Barta's bound for the XY model on a 15-site fragment of the kagome lattice

For 15 spins 1/2, H = Σ (−SᵢˣSⱼˣ − SᵢʸSⱼʸ) over 20 bonds: the path 6–7–…–10, 1–2, 2–3, 2–4, 3–4, 4–7, 4–8, 5–9, 5–10, 6–11, 7–11, 8–12, 9–12, 12–13, 12–14, 13–14, 14–15. Bound the lowest energy E with total Sᶻ = 1/2, and the step from E to the lowest energy with Sᶻ = 3/2.

Bounds are rounded outwards (lower ones down, upper ones up) unless marked “about”, and the stars' minima are rounded down. Errors and the step's range come from the printed bounds.

Every exchange element is −1/2, though the graph has odd loops, so E ≥ min Hψ/ψ for any ψ > 0 on the 6435 configurations with 7 spins down. If a counts antiparallel bonds, ψ = 1 has Hψ/ψ = −0.5a. As a is at most 14 and averages 20×2×7×8/(15×14) = 32/3, −7 ≤ E ≤ −5.333.

Take ψ = tᵃ with t = 1.13. Exchanging an antiparallel bond's spins adds −½t^(the change in a) to the diagonal energy. The worst configuration at each a:
a | configurations | down spins of the worst | Hψ/ψ
14 | 495 | {1,3,5,6,7,12,14} | −½(10 + 2t⁻¹ + 2t⁻²) ≥ −6.669
13 | 836 | {1,3,5,6,8,12,13} | −½(2t + 8 + t⁻¹ + 2t⁻²) ≥ −6.356
12 | 1091 | {1,3,6,8,9,12,15} | −½(5t² + t + 5 + t⁻¹) ≥ −6.700
11 | 1210 | {1,2,6,8,9,12,15} | −½(5t² + 3t + 3) ≥ −6.388
10 | 998 | {1,4,5,7,8,9,15} | −½(t⁴ + 5t² + t + 3) ≥ −6.073
9 | 796 | {1,6,7,8,9,12,13} | −½(t⁴ + t³ + 4t² + t + 2) ≥ −5.656
8 | 511 | {2,3,4,5,10,13,14} | −½(2t⁴ + 4t² + t + 1) ≥ −5.250
7 | 292 | {1,6,7,8,9,11,12} | −½(2t⁴ + t³ + 4t²) ≥ −4.906
6 | 157 | {1,2,3,4,8,9,12} | −½(2t⁴ + t³ + 3t²) ≥ −4.268
5 | 32 | {1,2,3,5,9,10,15} | −½(2t⁴ + t³ + 2t²) ≥ −3.629
4 | 13 | {1,2,3,4,13,14,15} | −½(2t⁴ + t³ + t²) ≥ −2.991
3 | 2 | {2,3,4,6,7,8,11} | −½(2t⁴ + t²) ≥ −2.269
2 | 2 | {1,2,3,4,6,7,11} | −½(2t⁴) ≥ −1.631
So E ≥ −6.700. Raising t worsens the row a = 12, and lowering it a = 14. Numerically, those values of a hold 22% and 33% of the true state's weight.

For comparison, a star of d bonds with Sᶻ = m has its lowest level at −Δ/4 − ½√((d+1)²/4 + (Δ² − 1)m²) if |m| ≤ (d − 1)/2, where Δ = 0 is the zz coupling. Its polarized states, at Δd/4, lie higher. H is half the sum of the stars of 1, 2, 3 and 4 bonds around every site, with the minima −2/4, −½√(1.5² − 1×0.5²), −4/4 and −½√(2.5² − 1×0.5²), so E ≥ ½(−2×0.5 − 6×0.708 − 2×1 − 5×1.225) = −6.6865.

The eigenvector certifies −5.98530 ≤ E ≤ −5.98529. Barta's and Rayleigh's bounds, each optimized, with parameters counted after symmetry and errors relative to that upper end:
  tᵃ (1 parameter): −6.677 (12%) and −5.818 (2.8%)
  a factor per bond and site (15 parameters, 0.1 s): −6.327 (5.7%) and −5.917 (1.1%)
  + pairs at distance 2 (26 parameters, 0.2 s): −6.109 (2.1%) and −5.9764 (0.15%)
  + all pairs (42 parameters, 0.3 s): −6.044 (0.98%) and −5.98450 (0.013%)
Rayleigh's best t is about 1.286, and at its unrounded value Barta's bound is about −7.7.

With 6 spins down, such functions give [−5.875, −5.8054]. So by them alone the step lies between −5.875 + 5.9845 = 0.1095 and −5.8054 + 6.044 = 0.2386. That sector's eigenvector certifies [−5.80662, −5.80661], and the two eigenvectors narrow the difference to [0.17867, 0.17869].